Sturmian bounds for Be₂He₃H¹⁴⁺ as a piece of the body-centred cubic lattice

Nuclei 1–6, of charges 2, 4, 4, 1, 2, 2, are fixed at (0,0,1), (1,1,0), (1,1,2), (2,2,1), (3,3,0) and (3,3,2), in units of 0.6/√3. An electron in ℝ³, at distances r₁, …, r₆ from them, has H = −½Δ − 2/r₁ − 4/r₂ − 4/r₃ − 1/r₄ − 2/r₅ − 2/r₆ in atomic units. We enclose its ground energy E.

Bounds are rounded outwards (lower ones down, upper ones up), and the ratios Mv/v up for E's lower bound and down for its upper one. Gaps and percentages of −E come from the printed bounds.

The point group C₂v makes the sites within {2,3} and {5,6} equivalent. The table gives the distances Rᵢⱼ, the potential of the other charges Zⱼ, and ⟨H⟩ (rounded up) in each nucleus's own 1s orbital. Distances, overlaps and matrices are shown rounded, but used unrounded.
site | to 1 | to 2 | to 3 | to 4 | to 5 | to 6 | Σ Zⱼ/Rᵢⱼ | 1s energy
1 | 0 | 0.6 | 0.6 | 0.980 | 1.51 | 1.51 | 17.0 | −16.2
2 | 0.6 | 0 | 0.693 | 0.6 | 0.980 | 1.2 | 14.5 | −22.2
4 | 0.980 | 0.6 | 0.6 | 0 | 0.6 | 0.6 | 22.0 | −12.3
5 | 1.51 | 0.980 | 1.2 | 0.6 | 0 | 0.693 | 13.3 | −14.1
Site 2 gives E ≤ −22.2, and merging all 15 units of charge gives E ≥ −112.5.

In the inner product of −½Δ + k²/2, k/rᵢ = Σₙ Pᵢₙ/n, where Pᵢₙ projects on the n² Sturmians of shell n about site i (hydrogen orbitals, all with exponent k). So H ≥ −k²/2 exactly when K = Σ ZᵢPᵢₙ/n is at most k (Birman–Schwinger). Past shell N, replacing 1/n by 1/(N+1) raises K and gives a lower bound on E, while replacing it by 0 gives an upper bound. As Σₙ Pᵢₙ = 1, either leaves a finite matrix.

For N = 1, K ≤ 7.5 + ½Σ ZᵢPᵢ₁, and that sum's nonzero eigenvalues are those of Mᵢⱼ = S(Rᵢⱼ)Zⱼ, with the overlap S(R) = (1+kR)e^(−kR). For a positive v, the top one lies between the least and greatest (Mv)ᵢ/vᵢ (Collatz–Wielandt). At k = 9.7, S(0.6) = 0.020, S(0.693) = 0.0093, S(0.980) = 0.00078 and the rest are under 0.0005. Here are M, with its columns summed over equivalent sites, and a v:
M | 1 | 2,3 | 4 | 5,6 | v | Mv/v
1 | 2 | 0.162 | 0.001 | <0.001 | 1 | 2.163
2 | 0.040 | 4.037 | 0.020 | 0.002 | 1 | 4.100
4 | 0.002 | 0.162 | 1 | 0.081 | 1 | 1.245
5 | <0.001 | 0.004 | 0.020 | 2.019 | 1 | 2.043
So K ≤ 7.5 + 4.100/2 ≤ 9.7, and E ≥ −47.045.
For the upper bound, K ≥ Σ ZᵢPᵢ₁. At k = 4.9, S(0.6) = 0.208, S(0.693) = 0.147, S(0.980) = 0.048, S(1.2) = 0.019 and S(1.51) = 0.0051. Here are M, with its columns summed over equivalent sites, and a v:
M | 1 | 2,3 | 4 | 5,6 | v | Mv/v
1 | 2 | 1.666 | 0.048 | 0.021 | 4 | 4.951
2 | 0.417 | 4.590 | 0.208 | 0.134 | 7 | 4.917
4 | 0.095 | 1.666 | 1 | 0.833 | 3 | 5.015
5 | 0.010 | 0.268 | 0.208 | 2.295 | 0 | –
So K reaches 4.917 ≥ 4.9, and E ≤ −12.005.

More shells, with k tuned, give these bounds in interval arithmetic. Only functions invariant under C₂v are needed, as the ground state is positive.
N | functions | tail 15/(N+1) | lower | upper | gap/(−E) | time
1 | 4 | 15/2 | −45.4 | −12.1 | 137% | 20 ms
2 | 14 | 5 | −30.7 | −16.9 | 57% | 10 ms
3 | 34 | 15/4 | −26.5 | −20.5 | 25% | 20 ms
4 | 66 | 3 | −25.3 | −22.4 | 12% | 20 ms
6 | 180 | 15/7 | −24.66 | −24.00 | 2.7% | 50 ms
8 | 380 | 5/3 | −24.53 | −24.25 | 1.1% | 0.1 s
12 | 1134 | 15/13 | −24.456 | −24.363 | 0.38% | 1.2 s
14 | 1736 | 1 | −24.445 | −24.383 | 0.25% | 3.2 s
From N = 8 to 14 the gap falls like N^−2.7. The upper bound passes site 2's −22.2 by N = 4. An uncertified Ritz calculation in 357 Gaussians gives −24.421.

A cut only misprices the weight beyond it. Here, uncertified, are the N = 14 trial state's weights ⟨Pᵢₙ⟩ in percent, the Gaussians' ⟨1/rᵢ⟩ = −∂E/∂Zᵢ, and the same derivative of the N = 2 lower bound.
site | n=1 | 2 | 3 | 4 | 5 | 6 | 7 | n>7 | ⟨1/rᵢ⟩ | at N=2
1 | 8.2 | 28.1 | 38.8 | 16.0 | 3.1 | 1.7 | 1.2 | 2.9 | 1.86 | 2.58
2 | 38.3 | 27.0 | 20.1 | 8.6 | 2.0 | 1.3 | 0.7 | 2.0 | 2.85 | 4.72
4 | 8.7 | 29.5 | 38.4 | 14.4 | 3.1 | 1.8 | 1.1 | 3.0 | 1.89 | 2.50
5 | 0.2 | 1.9 | 9.3 | 24.4 | 30.8 | 16.9 | 5.4 | 11.1 | 0.971 | 2.33
So ⟨−½Δ⟩ ≈ −24.42 + 2×1.86 + 8×2.85 + 1.89 + 4×0.971 ≈ 7.9. Cutting only some sites from 8 shells to 2 drops the lower bound from −24.53 to −27.32 for {5,6} (11% of −E), −25.50 for {2,3} (4.0%), −24.87 for {1} (1.4%) and −24.69 for {4} (0.66%).

Multiplying every length by t, at N = 8, with the nuclear repulsion U ≥ 112.5/t:
t | E | gap/(−E) | E + U at least
0.25 | [−57.424, −57.364] | 0.10% | 392
0.5 | [−38.59, −38.48] | 0.29% | 186
0.75 | [−29.71, −29.53] | 0.61% | 120
1 | [−24.53, −24.25] | 1.2% | 87.9
1.25 | [−21.17, −20.74] | 2.1% | 68.8
1.5 | [−18.88, −18.25] | 3.5% | 56.1
2 | [−16.2, −14.9] | 8.7% | 40.0
E rises with t (Lieb–Simon), so each row's lower bound holds out to the next, starting from −112.5 at t = 0. That keeps E + U above Be³⁺'s −8 for all t ≤ 2.